Barta's bound for the XXZ model on a hexagonal antiprism

For 12 spins 1/2, H = Σ (−SᵢˣSⱼˣ − SᵢʸSⱼʸ + SᵢᶻSⱼᶻ) over 24 bonds: the path 1–2–…–12, 1–6, 1–7, 1–8, 2–8, 2–9, 3–9, 3–10, 4–10, 4–11, 5–11, 5–12, 6–12, 7–12. Bound the lowest energy E with total Sᶻ = 0, and the step from E to the lowest energy with Sᶻ = 1.

Bounds are rounded outwards (lower ones down, upper ones up) unless marked “about”. Errors and the step's range come from the printed bounds.

Every exchange element is −1/2, though the graph has odd loops, so E ≥ min Hψ/ψ for any ψ > 0 on the 924 configurations with 6 spins down. If a counts antiparallel bonds, ψ = 1 has Hψ/ψ = 6 − a. As a is at most 18 and averages 24×2×6×6/(12×11) = 144/11, −12 ≤ E ≤ −7.090.

Take ψ = tᵃ with t = 1.22. Exchanging an antiparallel bond's spins adds −½t^(the change in a) to the diagonal energy. The worst configuration at each a:
a | configurations | down spins of the worst | Hψ/ψ
18 | 4 | {1,3,5,7,9,11} | −3 − ½(18t⁻²) ≥ −9.047
16 | 156 | {1,3,4,5,7,9} | −2 − ½(t² + 6 + 9t⁻²) ≥ −8.768
14 | 372 | {1…5,7} | −1 − ½(5t² + 6 + 3t⁻²) ≥ −8.729
12 | 248 | {1…6} | −½(12t²) ≥ −8.931
10 | 108 | {1,2,3,4,7,8} | 1 − ½(2t⁴ + 6t² + 2) ≥ −6.681
8 | 24 | {1,2,3,6,7,8} | 2 − ½(2t⁴ + 5t² + t⁻²) ≥ −4.273
6 | 12 | {1,2,3,7,8,9} | 3 − ½(4t⁴ + 2t²) ≥ −2.920
So E ≥ −9.047. Raising t worsens the row a = 12, and lowering it a = 18. Numerically, those values of a hold 7.4% and 3.8% of the true state's weight.

For comparison, H is half the sum of the stars of 4 bonds around every site, with the minima −(4 + 2)/4, so E ≥ ½(−12×1.5) = −9.

The eigenvector certifies −8.26341 ≤ E ≤ −8.26340. Barta's and Rayleigh's bounds, each optimized, with parameters counted after symmetry and errors relative to that upper end:
  tᵃ (1 parameter): −9.001 (8.9%) and −8.190 (0.89%)
  a factor per bond (2 parameters): −9.001 (8.9%) and −8.195 (0.83%)
  + pairs at distance 2 (4 parameters): −8.486 (2.7%) and −8.2591 (0.052%)
  + all pairs (5 parameters): −8.402 (1.7%) and −8.2600 (0.041%)
Rayleigh's best t is about 1.324, and at its unrounded value Barta's bound is about −10.5.

With 5 spins down, such functions give [−8.034, −7.8428]. So by them alone the step lies between −8.034 + 8.26 = 0.226 and −7.8428 + 8.402 = 0.5592. That sector's eigenvector certifies [−7.84592, −7.84591], and the two eigenvectors narrow the difference to [0.41748, 0.4175].